Cr²²⁺, 1s3s ³S: a two-sided bound from the variance of an open-shell trial state

Electrons 1 and 2 move around a fixed nucleus of charge 24. Their distances from it are a and b, and from each other u, and ∇ acts on the coordinates of both. E is the second level with orbital angular momentum 0 and even parity whose spatial part is antisymmetric in 1 and 2. In units of 1/24 bohr and 576 hartree
  H = −∇²/2 + V, with V = −1/a − 1/b + 1/(24u).
The task is to bound E from both sides, without a basis set.

The configurations are |a − b| ≤ u ≤ a + b. The cosines of the triangle's angles at 1, 2 and the nucleus are c₁ = (a² + u² − b²)/(2au), c₂ = (b² + u² − a²)/(2bu) and c = (a² + b² − u²)/(2ab). States of this symmetry are ψ = F(a, b, u) − F(b, a, u). With Δ = ∇²,
  |∇a|² = 1, |∇b|² = 1, |∇u|² = 2, ∇a·∇b = 0, ∇a·∇u = c₁, ∇b·∇u = c₂, Δa = 2/a, Δb = 2/b, Δu = 4/u.
Hψ has the same form, with F replaced by VF − ΔF/2.

Let E₊ be the next level of this symmetry above E, and E₋ the one below. On these states (H − E)(H − E₊) ≥ 0 and (H − E₋)(H − E) ≥ 0, as no level lies between. For a trial state with E₋ < ⟨H⟩ < E₊ and variance σ² = ⟨H²⟩ − ⟨H⟩², that gives
  ⟨H⟩ − σ²/(E₊ − ⟨H⟩) ≤ E ≤ ⟨H⟩ + σ²/(⟨H⟩ − E₋) (the Temple–Kato inequalities).
E₋ may be replaced by a variational upper bound that is still below ⟨H⟩. E₊ may be replaced by a proved lower bound that is still above ⟨H⟩, but not by a variational estimate, which is too high. So first bound E₊ from below.

Leaving out the repulsion can only lower each level. In what is left, K = −∇²/2 − 1/a − 1/b, the electrons move independently in hydrogen-like orbitals of energy −1/(2n²). Its lowest states of this symmetry are 1s2s, 1s3s, 1s4s and so on, so this alone gives E₊ ≥ −17/32 ≈ −0.531. From here on, proved bounds are rounded outwards at each step, starting from unrounded values. The final window comes from the printed bounds, as does its share of the binding energy, which is rounded up.

To keep part of the repulsion, use Bazley's projection. For orthonormal states |i⟩ and the matrix U with entries ⟨i|u|j⟩, Cauchy–Schwarz gives 1/u ≥ Σ|i⟩(U⁻¹)ᵢⱼ⟨j|. Take the N lowest states of K. Then H is above an operator that is K + U⁻¹/24 on their span, and K on the rest.
  state | level of K | its row of U, up to the diagonal
  1s2s | −5/8 | 6.2616
  1s3s | −5/9 | −1.7758, 13.6115
  1s4s | −17/32 | −0.7422, −3.7634, 24.0623
E₊ is at least the smaller of the N × N matrix's third eigenvalue and the first level of K that is left out.
  N | third eigenvalue | first level left out
  3 | −0.5295 | −0.5200
With the exact U, N = 3 proves E₊ ≥ −0.5295.

For the level below, the trial state with F = exp(−0.27a − 0.96b) proves E₋ ≤ −0.6122.

Now take F = P exp(−S), with S = αa + βb, where α < β, so that electron 1 is the outer one. Then
  VF − ΔF/2 = (WP + ∇S·∇P − ΔP/2) exp(−S), with W = V + ΔS/2 − |∇S|²/2 = (α − 1)/a + (β − 1)/b + 1/(24u) − α²/2 − β²/2.
The variance is the squared norm of (H − ⟨H⟩)ψ for a normalized ψ. Minimizing σ² itself can drift to the higher, more diffuse levels, where it is smaller. A large variational calculation, which is no part of the proof, puts E near e = −0.5517 (computed), so minimize ⟨(H − e)²⟩ = σ² + (⟨H⟩ − e)² instead.
Each round shows how much of the variance lies in a few regions, which are set from that calculation, but chooses its term by scanning a fixed list of 35 terms for P. Any that push α too low or above 0.94β are set aside. The best of the rest, one of the next four and a few drawn at random are shortlisted and optimized more precisely, and the best of them is kept. The tables leave out near-ties with it. For each state that is kept, P is optimized again after S is rounded. These rounds are only computed, and the last state is then treated rigorously.

The outer orbital has two radial nodes, so start with S = 0.323a + b and P = 13.46 − 9.12a + a².
Then ⟨H⟩ ≈ −0.5517059 and σ² ≈ 1.0×10⁻⁶. Temple's correction is about 1.0×10⁻⁶/0.022 ≈ 4.5×10⁻⁵.

Round 1. Of six regions, which may overlap, those with the most variance are:
  region | probability | share of σ²
  u < 5 | 8% | 89%
  max(a, b) < 5 | 9% | 89%
  c > 0.8 | 10% | 59%
Some shortlisted terms have these values of ∇S·∇g − Δg/2:
  g = au: −2a/u − u/a − c₁ + αu + αac₁ + βac₂
With all the parameters optimized again for each shortlisted term:
  term | its coefficient | ⟨(H − e)²⟩
  au | −0.0016 | 8.99×10⁻⁷
  au/(2 + u) | −0.074 | 3.24×10⁻⁷
  (a − b)/(2 + u) | 0.066 | 7.85×10⁻⁷
Keep au/(2 + u). Rounded, S = 0.323a + b and P = 13.4 − 9.052a + a² − 0.074au/(2 + u).
Then ⟨H⟩ ≈ −0.55170643 and σ² ≈ 3.3×10⁻⁷. Temple's correction is about 3.3×10⁻⁷/0.022 ≈ 1.5×10⁻⁵.

Round 2. Of six regions, which may overlap, those with the most variance are:
  region | probability | share of σ²
  u < 5 | 8% | 55%
  max(a, b) < 5 | 9% | 53%
  c > 0.8 | 10% | 37%
Some shortlisted terms have these values of ∇S·∇g − Δg/2:
  g = b/(1 + a + b): −1/(b(1 + a + b)) + β/(1 + a + b) + 2/(1 + a + b)² + b/(a(1 + a + b)²) − αb/(1 + a + b)² − βb/(1 + a + b)² − 2b/(1 + a + b)³
  g = a²u: −2a²/u − 3u − 2ac₁ + 2αau + αa²c₁ + βa²c₂
  g = b²/(1 + a + b)²: −3/(1 + a + b)² + 2βb/(1 + a + b)² + 2b²/(a(1 + a + b)³) + 6b/(1 + a + b)³ − 2αb²/(1 + a + b)³ − 2βb²/(1 + a + b)³ − 6b²/(1 + a + b)⁴
  g = u³: −12u + 3αu²c₁ + 3βu²c₂
With all the parameters optimized again for each shortlisted term:
  term | its coefficient | ⟨(H − e)²⟩
  b/(1 + a + b) | −0.011 | 3.19×10⁻⁷
  a²u | 0.00020 | 2.22×10⁻⁷
  b²/(1 + a + b)² | 0.15 | 2.87×10⁻⁷
  u³ | 0.000061 | 2.28×10⁻⁷
Keep a²u. Rounded, S = 0.3233a + b and P = 13.4 − 9.056a + a² − 0.086au/(2 + u) + 0.0002a²u.
Then ⟨H⟩ ≈ −0.55170657 and σ² ≈ 2.3×10⁻⁷. Temple's correction is about 2.3×10⁻⁷/0.022 ≈ 1.0×10⁻⁵.

Round 3. Of six regions, which may overlap, those with the most variance are:
  region | probability | share of σ²
  u < 5 | 8% | 80%
  max(a, b) < 5 | 9% | 80%
  c > 0.8 | 10% | 37%
Some shortlisted terms have these values of ∇S·∇g − Δg/2:
  g = b²/(1 + a + b): −3/(1 + a + b) + 2βb/(1 + a + b) + b²/(a(1 + a + b)²) + 3b/(1 + a + b)² − αb²/(1 + a + b)² − βb²/(1 + a + b)² − 2b²/(1 + a + b)³
  g = u²: −6 + 2αuc₁ + 2βuc₂
With all the parameters optimized again for each shortlisted term:
  term | its coefficient | ⟨(H − e)²⟩
  (a − b)/(2 + u) | no gain (meaning under about 1%)
  b²/(1 + a + b) | 0.027 | 1.87×10⁻⁷
  u² | −0.00046 | 2.18×10⁻⁷
  b(a² + b² − u²)/(1 + a + b)³ | 0.17 | 1.61×10⁻⁷
Keep b(a² + b² − u²)/(1 + a + b)³. Rounded, S = 0.3233a + b and P = 13.41 − 9.056a + a² − 0.09au/(2 + u) + 0.00022a²u + 0.2b(a² + b² − u²)/(1 + a + b)³.
Then ⟨H⟩ ≈ −0.55170664 and σ² ≈ 1.7×10⁻⁷. Temple's correction is about 1.7×10⁻⁷/0.022 ≈ 7.7×10⁻⁶.

Round 4. Of six regions, which may overlap, those with the most variance are:
  region | probability | share of σ²
  u < 5 | 8% | 74%
  max(a, b) < 5 | 9% | 71%
  c > 0.8 | 10% | 38%
Some shortlisted terms have these values of ∇S·∇g − Δg/2:
  g = ab: −a/b − b/a + αb + βa
  g = bu: −2b/u − u/b − c₂ + βu + αbc₁ + βbc₂
With all the parameters optimized again for each shortlisted term:
  term | its coefficient | ⟨(H − e)²⟩
  ab | no gain
  b²/(1 + a + b) | 0.027 | 1.27×10⁻⁷
  b²/(1 + a + b)² | 0.16 | 1.21×10⁻⁷
  bu | no gain
Keep b²/(1 + a + b)². Rounded, S = 0.3233a + b and P = 13.46 − 9.062a + a² − 0.09au/(2 + u) + 0.00023a²u + 0.2b(a² + b² − u²)/(1 + a + b)³ + 0.16b²/(1 + a + b)².
Then ⟨H⟩ ≈ −0.55170667 and σ² ≈ 1.2×10⁻⁷. Temple's correction is about 1.2×10⁻⁷/0.022 ≈ 5.5×10⁻⁶.

Round 5. Of six regions, which may overlap, those with the most variance are:
  region | probability | share of σ²
  u < 5 | 8% | 64%
  max(a, b) < 5 | 9% | 62%
  c > 0.8 | 10% | 43%
Some shortlisted terms have these values of ∇S·∇g − Δg/2:
  g = a² + b² − u²: 2αa + 2βb − 2αuc₁ − 2βuc₂
With all the parameters optimized again for each shortlisted term:
  term | its coefficient | ⟨(H − e)²⟩
  au | no gain
  (a − b)²/(2 + u) | no gain
  a² + b² − u² | 0.00030 | 1.19×10⁻⁷
  (a² + b² − u²)/(1 + a + b)² | 0.018 | 1.12×10⁻⁷
  b²/(1 + a + b) | no gain
  (a² + b² − u²)/(1 + a + b) | 0.0026 | 1.15×10⁻⁷
Keep (a² + b² − u²)/(1 + a + b)². Rounded, S = 0.3233a + b and P = 13.46 − 9.07a + a² − 0.08au/(2 + u) + 0.00025a²u + 0.2b(a² + b² − u²)/(1 + a + b)³ + 0.15b²/(1 + a + b)² + 0.02(a² + b² − u²)/(1 + a + b)².
Then ⟨H⟩ ≈ −0.55170669 and σ² ≈ 1.1×10⁻⁷. Temple's correction is about 1.1×10⁻⁷/0.022 ≈ 5.0×10⁻⁶.
In one more round, the best usable term cuts ⟨(H − e)²⟩ by less than the 8% required after round 5, so stop here.

For the last state kept, quadrature with rigorous error bounds gives ⟨H⟩ ≈ −0.551706695 and σ² ≤ 1.15×10⁻⁷. The corrections are at most 1.15×10⁻⁷/0.0222 ≤ 5.19×10⁻⁶ below and 1.15×10⁻⁷/0.0604 ≤ 1.91×10⁻⁶ above, which proves −0.55171189 ≤ E ≤ −0.55170478.

The window is 7.1×10⁻⁶ wide, at most 1.4×10⁻⁴ of the binding energy below the continuum at −0.5. For comparison, the large variational calculation gives E ≈ −0.55171 (computed).